Two-electron density-matrix bounds for peroxynitrous acid (HOONO), (12e, 11o)

The model geometry is planar Cs, with these bond lengths in Å: O1–O2 1.42; N–O2 1.36; N–O3 1.17; O1–H 0.97. Angles: N–O2–O1 112°, O3–N–O2 116°, H–O1–O2 98°. Dihedrals: O3–N–O2–O1 0°, N–O2–O1–H 180°. H is the Coulomb Hamiltonian of 12 electrons in the 11 natural orbitals of a ¹A′ CASSCF/cc-pVDZ solution, with 10 inner orbitals (9 a′, 1 a″) kept full. This finite model is defined by its integrals in double precision, and its lower bounds say nothing about the continuum.

Orbitals (Cs labels; main atomic weights):
1 (a″): π(N–O2); O2 2p 84%, N 2p 15%
2 (a′): σ(O1–H); O1 2p 61%, H 1s 27%
3 (a′): σ(N–O3); O3 2p 50%, N 2p 40%
4 (a′): σ(N–O2); O2 2p 55%, N 2p 32%
5 (a′): σ(O1–O2); O1/O2 2p 96%
6 (a″): π(N–O3); O3 2p 62%, N 2p 30%
7 (a″): π*(N–O); N 2p 53%, O3 2p 36%
8 (a′): σ*(O1–O2); O1 2p 44%, O2 2p 38%
9 (a′): σ*(N–O2); N 2p 35%, O2 2p 29%, N 2s 16%
10 (a′): σ*(N–O3); N 2p 33%, O3 2p 22%, H 1s 12%
11 (a′): σ*(O1–H); H 1s 48%, O1 2p 17%, non-valence 10%

The determinant Φ with occupations |22222200000⟩ lies at −279.4126 hartree. E is H's lowest singlet eigenvalue, in millihartree (mEh) from there, and −E will be called the correlation energy. How closely does each positivity condition bound E, and what does it forbid?

Energy bounds are rounded outwards (lower ones down, upper ones up). The gaps and percentages that follow come from the printed numbers, and are rounded down where marked ≥.

⟨H⟩ is linear in the one- and two-electron density matrices (the moments), so its minimum under conditions that every state obeys is a lower bound, here certified in interval arithmetic. The minimizing moments are called the optimum. With annihilators a, occupations n = a†a and their total N, ⟨B†B⟩ ≥ 0 for any linear combination B of monomials aa (D), a†a† (Q) or a†a (G). For aaa (T1) or a†aa (T2), the three-electron terms cancel in ⟨B†B + BB†⟩ ≥ 0. The moments are spin-invariant, and obey the sum rules ⟨X(N − 12)⟩ = ⟨XS_z⟩ = 0 for X = 1 or a†a. So the 12 electrons form 21 singlet and 45 triplet pairs, and the 10 holes 15 and 30. The 2,041 distinct moments fill blocks of these sizes.
operators | A′ | A″
D, Q, spin 0 | 42 | 24
D, Q, spin 1 | 31 | 24
G, spin 0 | 73 | 48
G, spin 1 | 73 | 48
T1, spin 1/2 | 240 | 200
T1, spin 3/2 | 80 | 85
T2, spin 1/2 | 728 | 603
T2, spin 3/2 | 320 | 285

H couples Φ by V = 185 mEh to a function with occupations |22222020000⟩ that lies Δ = 875 above it, so those two alone reach about Δ/2 − √(V² + Δ²/4) = −38. Full CI (30,744 ¹A′ functions) gives a state Ψ with the leading weights |22222200000⟩ 0.890, |22222020000⟩ 0.024, |22220202000⟩ 0.022, |12212210100⟩ 0.0073, |22202200200⟩ 0.0072, |22122110010⟩ 0.0068 and occupations 1.983, 1.977, 1.976, 1.962, 1.939, 1.933, 0.083, 0.063, 0.040, 0.023, 0.022. Ψ proves E ≤ −215.713 and is numerically exact, so a lower bound's gap to that is its own slack. Among cheaper upper bounds, CISD (268 functions) gives −196.7, CISDT (1,780 functions) gives −199.9 and CISDTQ (6,862 functions) gives −214.87.

In the ladder, Pauli caps each spin orbital at one electron. An eigenvalue is the least value of a condition's mean square over B with coefficients of norm 1, and the last column has those below −10⁻⁵ of the next two conditions, at each optimum.
conditions | E ≥ | gap | gap over −E | seconds | eigenvalues
D | −12288 | 12072.287 | 5596% | 3.6 | Q −4.9, G −30
D+Pauli | −10007 | 9791.287 | 4539% | 3.6 | Q −1.0, G −8.8
DQ | −3757 | 3541.287 | 1642% | 4.2 | G −4.0, T1 −0.50
DG | −251.1 | 35.387 | 16% | 5.0 | Q −0.059, T1 −0.056
DQG | −237.1 | 21.387 | 9.9% | 5.8 | T1 −0.0090, T2 −0.014
DQG+T1 | −224.40 | 8.687 | 4.0% | 12 | T2 −0.0070
DQG+T2 | −216.900 | 1.187 | 0.55% | 122 | T1 −0.00003
DQG+T1+T2 | −216.897 | 1.184 | 0.55% | 118 | –

D alone lets orbital 3 [σ(N–O3)] hold 5.59 electrons, and Pauli closes 19% of the D gap.

The D+Pauli optimum violates Q, for example on orbitals 3 [σ(N–O3)] and 4 [σ(N–O2)]. For B = a†₃↑a†₄↑, B†B = (1−n₃↑)(1−n₄↑) = 1 − n₃↑ − n₄↑ + n₃↑n₄↑ has the rounded mean 0.000 in Ψ, but −0.956 in that optimum. In all, Q closes 64% of the D+Pauli gap. Imposing this inequality alone gives E ≥ −9961, or 0.7% of the gain from Q. All of Q on these 2 orbitals gives E ≥ −9544, or 7.4% of that gain.

The DQ optimum violates G, for example on orbitals 5 [σ(O1–O2)] and 10 [σ*(N–O3)]. For B = a†₅↑a₁₀↓, B†B = (1−n₅↑)n₁₀↓ = n₁₀↓ − n₅↑n₁₀↓ has the mean 0.001 in Ψ, but −0.817 in that optimum. In all, G closes 99.4% of the DQ gap. Imposing this inequality alone gains next to nothing. All of G on these 2 orbitals gains next to nothing.

The DG optimum violates Q, for example on orbitals 1 [π(N–O2)] and 7 [π*(N–O)]. Take B₁ = a†₇↑a†₇↓ and B₂ = a†₁↑a†₁↓.
rounded mean of | Ψ | DG
B₁†B₁ = (1−n₇↑)(1−n₇↓) = 1 − n₇↑ − n₇↓ + n₇↑n₇↓ | 0.946 | 0.941
B₂†B₂ = (1−n₁↑)(1−n₁↓) = 1 − n₁↑ − n₁↓ + n₁↑n₁↓ | 0.002 | −0.003
B₁†B₂ = a₇↓a₇↑a†₁↑a†₁↓ = a†₁↑a†₁↓a₇↓a₇↑ | −0.039 | −0.099
The last column's −0.003 for B₂ is already impossible, and the cross term makes it worse. For B = B₁ + 6B₂, ⟨B†B⟩ = 0.941 − 36×0.003 − 12×0.099 = −0.355, against 0.550 in Ψ. In all, Q closes 40% of the DG gap. Imposing this 2×2 block alone gives E ≥ −250.6, or 3.6% of the gain from Q. All of Q on these 2 orbitals gives E ≥ −250.5, or 4.3% of that gain.

The DQG optimum violates T1, for example on orbitals 1 [π(N–O2)], 6 [π(N–O3)] and 7 [π*(N–O)]. Take B₁ = a₆↓a₆↑a₁↑ and B₂ = a₇↓a₇↑a₁↑ (braces are anticommutators).
rounded mean of | Ψ | DQG
{B₁†, B₁} = n₁↑n₆↑n₆↓ + (1−n₁↑)(1−n₆↑)(1−n₆↓) = 1 − n₁↑ − n₆↑ − n₆↓ + n₁↑n₆↑ + n₁↑n₆↓ + n₆↑n₆↓ | 0.951 | 0.951
{B₂†, B₂} = n₁↑n₇↑n₇↓ + (1−n₁↑)(1−n₇↑)(1−n₇↓) | 0.027 | 0.024
{B₁†, B₂} = [n₁↑ + (1−n₁↑)]a†₆↑a†₆↓a₇↓a₇↑ = a†₆↑a†₆↓a₇↓a₇↑ | −0.157 | −0.165
In the last column the cross term's size exceeds the Cauchy–Schwarz limit √(0.951×0.024) = 0.151. For B = B₁ + 5B₂, ⟨B†B + BB†⟩ = 0.951 + 25×0.024 − 10×0.165 = −0.099, against 0.056 in Ψ. In all, T1 closes 59% of the DQG gap. Imposing this 2×2 block alone gives E ≥ −236.9, or 1.6% of the gain from T1. All of T1 on these 3 orbitals gives E ≥ −236.7, or 3.1% of that gain.

The DQG optimum violates T2, for example on orbitals 5 [σ(O1–O2)], 7 [π*(N–O)] and 8 [σ*(O1–O2)]. For B = a†₇↓a₈↑a₅↑, {B†, B} = n₅↑(1−n₇↓)n₈↑ + (1−n₅↑)n₇↓(1−n₈↑) = n₇↓ − n₅↑n₇↓ + n₅↑n₈↑ − n₇↓n₈↑ has the mean 0.0025 in Ψ, but −0.0012 in that optimum. In all, T2 closes 94% of the DQG gap. Imposing this inequality alone gains next to nothing. All of T2 on these 3 orbitals gains next to nothing.

The DQG+T1 optimum violates T2, for example on orbitals 1 [π(N–O2)], 5 [σ(O1–O2)], 7 [π*(N–O)] and 8 [σ*(O1–O2)]. Take B₁ = a†₅↓a₈↑a₁↑ and B₂ = a†₁↓a₇↑a₁↑.
rounded mean of | Ψ | DQG+T1
{B₁†, B₁} = n₁↑(1−n₅↓)n₈↑ + (1−n₁↑)n₅↓(1−n₈↑) = n₅↓ − n₁↑n₅↓ + n₁↑n₈↑ − n₅↓n₈↑ | 0.03166 | 0.03161
{B₂†, B₂} = n₁↑(1−n₁↓)n₇↑ + (1−n₁↑)n₁↓(1−n₇↑) | 0.00079 | 0.00030
{B₁†, B₂} = −[n₁↑ + (1−n₁↑)]a†₁↓a†₈↑a₇↑a₅↓ = −a†₁↓a†₈↑a₇↑a₅↓ | −0.00200 | −0.00377
In the last column the cross term's size exceeds the Cauchy–Schwarz limit √(0.03161×0.00030) = 0.00308. For B = B₁ + 7B₂, ⟨B†B + BB†⟩ = 0.03161 + 49×0.00030 − 14×0.00377 = −0.00647, against 0.04237 in Ψ. In all, T2 closes 86% of the DQG+T1 gap. Imposing this 2×2 block alone gains next to nothing. All of T2 on these 4 orbitals gains next to nothing.

The optima's moments, here and above, are uncertified. In this selection, n with no arrow counts both spins, and S is an orbital's spin.
rounded mean of | Ψ | DQG+T1+T2 | DQG+T1 | DQG | DQ
n₁ | 1.983 | 1.982 | 1.979 | 1.970 | 1.775
n₂ | 1.977 | 1.977 | 1.976 | 1.975 | 1.015
n₃ | 1.976 | 1.975 | 1.973 | 1.972 | 1.006
n₄ | 1.962 | 1.961 | 1.958 | 1.955 | 1.112
n₅ | 1.939 | 1.938 | 1.936 | 1.933 | 1.047
n₆ | 1.933 | 1.933 | 1.927 | 1.924 | 1.018
n₇ | 0.083 | 0.084 | 0.087 | 0.097 | 1.025
n₈ | 0.063 | 0.064 | 0.071 | 0.076 | 1.005
n₉ | 0.040 | 0.041 | 0.045 | 0.047 | 0.997
n₁₀ | 0.023 | 0.024 | 0.025 | 0.027 | 1.000
n₁₁ | 0.022 | 0.023 | 0.024 | 0.026 | 0.999
a†₇↑a†₇↓a₆↓a₆↑ | −0.157 | −0.157 | −0.161 | −0.165 | −0.001
a†₈↑a†₈↓a₅↓a₅↑ | −0.151 | −0.152 | −0.155 | −0.158 | −0.007
a†₉↑a†₉↓a₄↓a₄↑ | −0.088 | −0.089 | −0.091 | −0.094 | −0.005
S₆·S₇ | −0.009 | −0.009 | −0.008 | −0.008 | 0.002
S₁·S₇ | −0.008 | −0.009 | −0.009 | −0.010 | −0.003

So −216.897 ≤ E ≤ −215.713. CISD provably holds at least 196.7/237.1 ≥ 82.9% of the correlation energy by DQG, and 196.7/216.897 ≥ 90.6% by DQG+T1+T2.